A moment bootstrap for the two-orbital Kanamori model on the square lattice at n = 2

Spin-½ electrons move on an infinite two-dimensional lattice. Each site i also has a second orbital, labelled i′. The bond vectors, in the lattice basis, are (1,0), (0,1). Each site has four bonds.

  H = Σ_bonds [−t T_ij − t′ T_i′j′] + Σ_sites [(U/2) q_i² + (U₂/2) q_i′² + U′ q_i q_i′ − J_H(2 S_i·S_i′ + (1/2) q_i q_i′ − P_ii′)],

with T_ij = Σ_σ (c†_iσ c_jσ + h.c.), q_i = n_i − 1, S_i the spin at i and P_ij = c†_i↑ c†_i↓ c_j↓ c_j↑ + h.c. Here t = 1, t′ = 0.5, U = 8, U₂ = 8, U′ = 4 and J_H = 2. There are n = 2 electrons per site, and e is the ground-state energy per site. Which families of operators raise the lower bound on e most?

Bounds on e are rounded outwards (lower ones down, upper ones up). Gaps and percentages come from the rounded bounds.

For any operators O_a, the matrix ⟨O_a† O_b⟩ is positive semidefinite. The expectation values (moments) of a ground state averaged over the symmetries of H, particle–hole included, obey this. So the least energy of all symmetric moments that do, and that have the given density, is a lower bound, which a sum of squares certifies. Sites are named by position, so 10 is the site at (1,0). The equations of motion
  [c↑(11), H] = −[c↑(01) + c↑(10) + c↑(12) + c↑(21)] + 8(n↓(11) − ½) c↑(11) + 3 q(11′) c↑(11) − 2(S(11′)·σ c(11))↑ + 2 c†↓(11) c↓(11′) c↑(11′),
  [c↑(11′), H] = −0.5 [c↑(01′) + c↑(10′) + c↑(12′) + c↑(21′)] + 8(n↓(11′) − ½) c↑(11′) + 3 q(11) c↑(11′) − 2(S(11)·σ c(11′))↑ + 2 c†↓(11′) c↓(11) c↑(11)
suggest which O to try, with σ the Pauli matrices.

Positive density matrices on single bonds, kept throughout, give e ≥ −3.6797. At that optimum the amplitudes g = ⟨c†_i↑ c_j↑⟩ around the unprimed orbital of a site have Σg² = 4 × 0.41396² ≈ 0.685, above Pauli's limit ⟨n↑⟩(1 − ⟨n↑⟩) = 0.500 × 0.500 ≈ 0.250. Operators are taken from windows: those of radius 0 and 1, counted in bonds, around the sites 00 01 hold 2 and 8 sites. Taking as O every c_i and c†_i in the largest window gives −3.1829. That optimum has Σg² = 4 × 0.250² ≈ 0.250. The orbital is empty, spin up, spin down or doubly occupied with probabilities 0.0417, 0.4583, 0.4583 and 0.0417, for which Cauchy–Schwarz allows 0.4583(√0.0417 + √0.0417)² ≈ 0.076, so no state has these moments. Adding all on-site c†cc gives −1.7771.

Upper bounds come from trial states. Uncorrelated sites, filled at random so as to minimize just the on-site terms, have energy −1. A Hartree–Fock state in a doubled cell (local spins up to 0.49 per orbital, hardly any net spin) gives e ≤ −1.4790. Separate strips holding 4/5 of the bonds, in matrix-product states of bond dimension 50, give e ≤ −1.3612. A gap is the distance from a lower bound to −1.4790, relative to the energy −1 + 1.4790 = 0.4790 gained over the uncorrelated sites.

Each round now tries every remaining family and keeps the best. One-site operators fill the window of radius 1, and the others that of radius 0, which has 1 bond. Here a pair i, j is a bond; b_iσ = (2n_i,−σ − 1)c_iσ. Adjoints and all spin components are included, and an index may be primed. A ground state also has ⟨[H, O]⟩ = 0, which is tried for number-conserving O of low degree whose equation needs no new moments. Each entry is the rise of the rounded lower bound, in percent of the distance 0.2981 from −1.7771 to the upper bound, and 0 stands for anything under 0.05.
family | new moments at first | round 1 | round 2 | round 3 | round 4 | round 5 | round 6
{n_i, n_i², S_i S_i′, c†_i c_i′, S_i, c†_i c_j} | 120 | 0 | 0 | 0 | 0 | 0 | 0
{c_i c_i, c_i c_j} | 28 | 0 | 0 | 0 | 0 | 0 | 0
q_i c_j | 76 | 0 | 0.6 | 0.5 | kept | kept | kept
S_i c_j | 92 | 3.6 | 3.8 | kept | kept | kept | kept
c†_i c_j c_j | 76 | 0 | 0.5 | 0.3 | 0.4 | 0.3 | kept
S_i S_j | 0 | 0 | 0 | 0 | 0 | 0 | 0
q_i q_j | 0 | 0 | 0 | 0 | 0 | 0 | 0
{c†_i b_j, b†_i b_j} | 0 | 0 | 0 | 0 | 0 | 0 | 0
S_i b_j | 92 | 9.6 | kept | kept | kept | kept | kept
q_i b_j | 76 | 0 | 0.5 | 0.5 | 0.9 | kept | kept
⟨[H, O]⟩ = 0 | 0 | 0 | 0 | 0.2 | 0.2 | 0.2 | 1.8
Once c†_i c_j c_j is in, the gain from ⟨[H, O]⟩ = 0 grows from 0.2% to 1.8%. Once S_i b_j is in, the gain from q_i c_j grows from 0% to 0.6%.

In the ladder each row adds to those above it. The last columns are some uncertified means at one optimum. Sums and limits use their unrounded values.
added | moments | largest matrix | seconds for this solve alone | lower bound | gap | q_i² | q_i′² | S_i·S_i′ | T_ij | T_i′j′ | Σg² | its Cauchy–Schwarz limit
bonds only | 282 | 36 | 0.1 | −3.6797 | 459% | 0.253 | 0.140 | 0.130 | 1.656 | 1.318 | 0.685 | 0.189
c_i | 288 | 36 | 0.1 | −3.1829 | 356% | 0.083 | 0.083 | 0.203 | 1.000 | 1.000 | 0.250 | 0.076
on-site c†cc | 398 | 80 | 0.2 | −1.7771 | 62% | 0.101 | 0.041 | 0.206 | 0.550 | 0.373 | 0.076 | 0.091
S_i b_j | 490 | 88 | 0.3 | −1.7485 | 56% | 0.106 | 0.042 | 0.208 | 0.548 | 0.354 | 0.075 | 0.095
S_i c_j | 582 | 96 | 0.4 | −1.7371 | 54% | 0.105 | 0.042 | 0.209 | 0.537 | 0.354 | 0.072 | 0.094
q_i c_j | 658 | 104 | 0.5 | −1.7357 | 54% | 0.104 | 0.041 | 0.209 | 0.536 | 0.352 | 0.072 | 0.094
q_i b_j | 734 | 112 | 0.6 | −1.7329 | 53% | 0.104 | 0.041 | 0.210 | 0.535 | 0.349 | 0.072 | 0.093
c†_i c_j c_j | 810 | 120 | 1 | −1.7321 | 53% | 0.104 | 0.040 | 0.210 | 0.534 | 0.348 | 0.071 | 0.093
⟨[H, O]⟩ = 0 | 810 | 120 | 0.7 | −1.7268 | 52% | 0.102 | 0.036 | 0.212 | 0.528 | 0.322 | 0.070 | 0.092
all the others at once | 1118 | 120 | 2 | −1.7120 | 49% | 0.102 | 0.037 | 0.212 | 0.523 | 0.319 | 0.068 | 0.092
A spin with four neighbours has Σ_j S_i·S_j ≥ −1.5. In the row 'S_i b_j', the unprimed orbital of a site holds a spin with probability 0.894, which allows −1.341, yet the sum is −1.736. The later rows respect this to 0.01 on that orbital.

From the bound −1.7268 after round 6, leaving out on-site c†cc costs 0.8551; c_i costs 0.7567; S_i b_j costs 0.0342; S_i c_j costs 0.0159; q_i c_j costs 0.0075; c†_i c_j c_j costs 0.0056; ⟨[H, O]⟩ = 0 costs 0.0053; q_i b_j costs 0.0011.

The gap 0.2330 of the best bound splits among the terms of H by the difference of their uncertified means:
term | coefficient per site | mean in the bound | in the best trial state | part of the gap
q_i² | 4 | 0.10219 | 0.06831 | −0.136
q_i′² | 4 | 0.03673 | 0.01967 | −0.068
q_i q_i′ | 3 | −0.01243 | 0.00000 | 0.037
S_i·S_i′ | −4 | 0.21191 | 0.22768 | −0.063
P_ii′ | 2 | −0.00869 | 0.00000 | 0.017
T_ij | −2 | 0.52334 | 0.36159 | 0.324
T_i′j′ | −1 | 0.31867 | 0.19710 | 0.122

Result: −1.7120 ≤ e ≤ −1.4790, a gap of 49%.